Lehmann's bounds on two ¹A₁ levels of two electrons on charges 1/2, 1 and 1/2 (isosceles triangle with apex angle 90°, R = 4 bohr)

Two electrons move in the continuum around fixed point charges: X(1) and X(3) are each a distance R from X(2), at an angle of 90°, where R = 4. In atomic units Ĥ = h₁ + h₂ + 1/r₁₂, with h = −∇²/2 − (1/2)/r_X(1) − 1/r_X(2) − (1/2)/r_X(3). Energies omit the Coulomb energy among the centres, 2·(1/2)/4 + (1/4)/5.657 ≈ 0.294. The point group is C2v, with X(1) at (0, 2.83, −1.41), X(2) at (0, 0, 1.41) and X(3) at (0, −2.83, −1.41). In the sector ¹A₁ (totally symmetric), the levels are E₀ ≤ E₁ ≤ …, with each multiplet counted once. Enclose the lowest few together.

Energy bounds are rounded outwards (lower ones and ρ down, upper ones up), and certified gaps are rounded up. The height above E₀ and its percentage come from the printed bounds.

The states of h below −0.09 are counted by the eigenvalues above 1 of its Birman–Schwinger kernel. Expanding that in 1518 Sturmians, with a bound on the rest, shows that eigenvalue number 31 is at most 0.979, so there are only 30: 13×a₁ + 7×b₂ + 7×b₁ + 3×a₂. Gaussian orbitals |i⟩ approximate those, and b₂ + 3×a₁ + 2×b₁ + a₂ more allow for correlation. Bounds on their residuals prove h ≥ Σ eᵢ|i⟩⟨i| − 0.09(1 − P), where P projects on all 37. These are the main ones used below, with their radius about the centre of charge, their mean inverse distance from each kind of centre (which shows where they sit) and their e:

orbital | √⟨r²⟩ | ⟨1/r_X(1)⟩ | ⟨1/r_X(2)⟩ | e
1a₁ | 2.14 | 0.26 | 0.98 | −0.7555
2a₁ | 3.59 | 0.38 | 0.35 | −0.4395
3a₁ | 5.4 | 0.19 | 0.30 | −0.2873
4a₁ | 5.9 | 0.22 | 0.19 | −0.2276
5a₁ | 6.3 | 0.20 | 0.22 | −0.2094
6a₁ | 7.5 | 0.16 | 0.18 | −0.1934
7a₁ | 10 | 0.12 | 0.16 | −0.1521

Without repulsion a configuration has its bare energy, the sum of its e. A state with an electron outside P is only known to lie above −0.7555 − 0.09 = −0.8455, a ceiling on every bound from these orbitals. Bazley's projection restores part of the repulsion: by Cauchy–Schwarz, 1/r₁₂ is at least the operator that is (Q r₁₂ Q)⁻¹ on a set Q of configurations and 0 elsewhere, so that replacement lowers every level.

Alone in Q, a configuration is lifted by 1/⟨r₁₂⟩, which is less than its true ⟨1/r₁₂⟩, while the others stay at their bare energies. The lowest few are:

sector | configuration | bare | ⟨r₁₂⟩ | bare + 1/⟨r₁₂⟩ | ⟨1/r₁₂⟩
¹A₁ | (1a₁)² | −0.7555 − 0.7555 = −1.5110 | 2.240 | −1.06 | 0.612
¹A₁ | 1a₁ 2a₁ | −0.7555 − 0.4395 = −1.1950 | 3.976 | −0.94 | 0.348
¹A₁ | 1a₁ 3a₁ | −0.7555 − 0.2873 = −1.0428 | 4.759 | −0.83 | 0.290
¹A₁ | 1a₁ 4a₁ | −0.7555 − 0.2276 = −0.9831 | 6.170 | −0.82 | 0.195
¹A₁ | 1a₁ 5a₁ | −0.7555 − 0.2094 = −0.9649 | 6.337 | −0.81 | 0.218
¹A₁ | 1a₁ 6a₁ | −0.7555 − 0.1934 = −0.9489 | 7.233 | −0.81 | 0.175
¹A₁ | 1a₁ 7a₁ | −0.7555 − 0.1521 = −0.9076 | 9.233 | −0.80 | 0.153

That projection supplies a ρ ≤ Eₙ. Take the lowest n Ritz functions ψ of K correlated Gaussians, with upper bounds λ and residuals r = (Ĥ − λ)ψ. If their matrix of (Ĥ − x)(Ĥ − ρ) has k negative eigenvalues, then at least k levels lie between x and ρ, so Eₙ₋ₖ > x. That is Lehmann's bound. Even with half its kinetic energy, h is certified to stay above −1.34. So with T the electrons' kinetic energy and any s > 0, Ĥ + c ≥ (T + s)/2 for c = 2.68 + s/2. Dividing the product by Ĥ + c gives a weighted bound, in which (ρ + c)μ takes the place of ‖r‖² when x is near λ, for a certified μ ≥ 2⟨r|(T + s)⁻¹|r⟩. For comparison, "one by one" estimates the gap from applying that to single functions from the top down, each taking as its ρ the better of the result for the level above and Bazley's bound on it.

¹A₁ has 16·17/2 (a₁⊗a₁) + 8·9/2 (b₂⊗b₂) + 9·10/2 (b₁⊗b₁) + 4·5/2 (a₂⊗a₂) = 227 configurations. With Q made from the lowest orbitals:

orbitals | size of Q | E₀ ≥ | E₁ ≥ | E₂ ≥
1 | 1 | −1.1950 | −1.0645 | −1.0428
2 | 3 | −1.0784 | −1.0428 | −0.9831
3 | 4 | −1.0771 | −1.0428 | −0.9831
4 | 5 | −1.0762 | −1.0428 | −0.9831
6 | 10 | −1.0741 | −0.9831 | −0.9649
9 | 20 | −1.0737 | −0.9489 | −0.9076
13 | 34 | −1.0729 | −0.9076 | −0.9072
30 | 153 | −1.0713 | −0.9064 | ceiling
33 | 190 | −1.0683 | −0.9035 | ceiling
37 | 227 | −1.0630 | −0.9006 | ceiling

Take n = 2, ρ = −0.846, s = 1 and c = 3.18. In brackets is each Ritz value's gap to its weighted lower bound, with both rounded outwards:

K | λ₀ | λ₁ | seconds
8 | −1.041 (0.666) | −0.876 (0.352) | 0.5
16 | −1.049 (0.134) | −0.886 (0.222) | 1.2
32 | −1.051 (0.014) | −0.889 (0.077) | 2.7
64 | −1.0519 (0.0020) | −0.8906 (0.0111) | 6.5
128 | −1.05197 (0.00029) | −0.8907 (0.0016) | 19
256 | −1.051985 (0.000035) | −0.89080 (0.00023) | 71

At K = 256, the certified gaps compare with the estimates from the matrix's diagonal alone:

level | ‖r‖²/(ρ − λ) | unweighted gap | μ(ρ + c)/(ρ − λ) | weighted gap | one by one
E₀ | 0.00519/0.205985 ≈ 0.025 | 0.026 | 2.98×10⁻⁶·2.334/0.205985 ≈ 3.4×10⁻⁵ | 0.000035 | 4.2×10⁻⁵
E₁ | 0.00584/0.04480 ≈ 0.13 | 0.14 | 4.17×10⁻⁶·2.334/0.04480 ≈ 0.00022 | 0.00023 | 0.00022

level | leading configurations (uncertified) | best enclosure | height above E₀
E₀ | (1a₁)² 64%, 1a₁ 2a₁ 26% | [−1.052020, −1.051985] | —
E₁ | 1a₁ 2a₁ 42%, 1a₁ 5a₁ 22% | [−0.89103, −0.89080] | [0.160955, 0.161220] (±0.082%)